Free energy of the spin-½ XXZ model on the Shastry–Sutherland lattice at T = 8

The infinite Shastry–Sutherland lattice has sites A, B, C and D in each cell (x,y). The bonds are A–B, A–B(−1,0), A–C, A–C(0,−1), A–D(−1,−1), B–C, B–D, B–D(0,−1), C–D, C–D(−1,0) and their translates, where a bare letter means cell 0. Each site has Pauli matrices X, Y, Z, and H is the sum of −XᵢXⱼ − YᵢYⱼ − 3 ZᵢZⱼ over bonds. Bound f = −T ln tr e^(−H/T) per site.

Bounds are rounded outwards (lower ones down, upper ones up). Gaps and their scale Δ come from the printed numbers, and Δ is rounded up.

Cover the lattice with copies of a tile of N sites. The product of their Gibbs states gives Nf ≤ −T ln tr e^(−H_tile/T) + ⟨cut bonds⟩ (Gibbs–Bogoliubov). For a lower bound, put bonds related by H's symmetries in one class, and divide each coupling in the tile by the share of its class that the tiles keep. H is then the mean of that tiling's symmetric images, and as f is concave in H, Nf is at least the scaled tile's free energy.

The tile 1 = A, 2 = B, 3 = C, 4 = D has these levels, with Sᶻ = ΣZᵢ/2.
Sᶻ = 0: on ↑↑↓↓, ↑↓↑↓, ↑↓↓↑, ↓↑↑↓, ↓↑↓↑, ↓↓↑↑, [3, −2, −2, −2, 0, 0; −2, 3, −2, −2, 0, 0; −2, −2, 9, 0, −2, −2; −2, −2, 0, 9, −2, −2; 0, 0, −2, −2, 3, −2; 0, 0, −2, −2, −2, 3] gives 5 − 4√3, 1, 5 (×2), 9, 5 + 4√3
Sᶻ = ±1: on ↑↑↑↓, ↑↑↓↑, ↑↓↑↑, ↓↑↑↑, [−3, −2, −2, 0; −2, 3, −2, −2; −2, −2, 3, −2; 0, −2, −2, −3] gives −1 − 2√5, −3, −1 + 2√5, 5
Sᶻ = ±2: −15
The trace is 2e^(15/8) + 2e^(0.68) + 2e^(3/8) + e^(0.24) + e^(−1/8) + … ≈ 26.057, and the cut bonds average zero, so f ≤ −6.5205. Scaling 1–2, 1–3, 2–3, 2–4, 3–4 by 2 makes the trace 2e^(15/4) + 2e^(1.37) + 2e^(3/4) + e^(0.48) + e^(−1/4) + … ≈ 101.67, so f ≥ −9.2435.

These are the bounds from the most compact tiles found, with times that leave out that search.
N | bonds kept | f ≥ | f ≤ | time
4 | 5 of 10 | −9.2435 | −6.5205 | 0.01 s
8 | 12 of 20 | −8.7537 | −6.6972 | 0.03 s
12 | 20 of 30 | −8.5283 | −6.8459 | 3 s

Now order the sites by y, then x, then letter. Give each a shield, a few earlier sites, and let h be its bonds to earlier sites. By strong subadditivity, f is at least the mean over sites of ⟨h⟩ − T[S(site and shield) − S(shield)]. Each term alone is at least −T ln λmax(R), where R is e^(−h/T) traced over the site.
A has the earlier neighbours B(−1,0), C(0,−1), D(−1,−1), and R has eigenvalues 2.164 (×4), 2.319 (×2), 3.459 (×2). Its shield then grows by D(−1,0), D(0,−1).
B has the earlier neighbours A, D(0,−1), and R has eigenvalues 2.000, 2.100, 2.628 (×2). Its shield then grows by D(−1,0), C(1,−1), D(1,−1).
C has the earlier neighbours B, A, D(−1,0), and R has eigenvalues 2.164 (×4), 2.319 (×2), 3.459 (×2). Its shield then grows by D(1,−1), D(−2,0).
D has the earlier neighbours C, B, and R has eigenvalues 2.000, 2.100, 2.628 (×2). Its shield then grows by D(1,−1), D(−1,0), C(1,−1).
So −2 ln(3.459 × 2.628 × 3.459 × 2.628) gives f ≥ −8.83. The Markov entropy decomposition instead minimizes that mean over density matrices that agree wherever their images under H's symmetries overlap, with shields grown to k sites. Its gap to the best tiling's f ≤ −6.8459 is given relative to Δ = 2.40, the most that the best lower bound lets f lie below −T ln 2.
k | unknown averages | f ≥ | gap/Δ | time
2 | 28 | −8.3153 | 61% | 0.2 s
3 | 56 | −8.2161 | 57% | 0.2 s
4 | 218 | −8.0068 | 48% | 0.6 s
5 | 881 | −7.9367 | 45% | 6 s

These are some uncertified averages in the density matrices that attain those bounds, with a dash where none of them holds the sites.
average | k = 2 | k = 3 | k = 5
⟨XX⟩ on A, B | 0.028 | 0.030 | 0.031
⟨ZZ⟩ on A, B | 0.721 | 0.721 | 0.740
⟨XX⟩ on A, D(−1,−1) | 0.045 | 0.044 | 0.037
⟨ZZ⟩ on A, D(−1,−1) | 0.691 | 0.687 | 0.744
⟨ZZ⟩ on B(−1,0), C(0,−1) | 0.973 | 0.968 | 0.723
⟨ZZ⟩ on B, D(−1,0) | 0.726 | 0.661 | 0.708
⟨ZZ⟩ on A, D(0,−1) | 0.979 | 0.874 | 0.707
⟨ZZ⟩ on D(0,−1), D(−1,0) | – | 0.757 | 0.690
⟨ZZ⟩ on C, D(1,−1) | – | 0.843 | 0.745

With translations as the only lattice symmetry, k = 4 gives −8.1660. For comparison, the high-temperature series −T ln 2 − (55/4)T⁻¹ − (43/2)T⁻² + (101/8)T⁻³ is no bound. It is set beside the bounds on f here.
T | k = 4 ≥ | tiles ≤ | series
32 | −22.643 | −22.478 | −22.631
16 | −12.105 | −11.706 | −12.031
8 | −8.007 | −6.845 | −7.575
4 | −7.508 | −5.341 | −7.357
2 | −7.501 | −5.117 | −12.058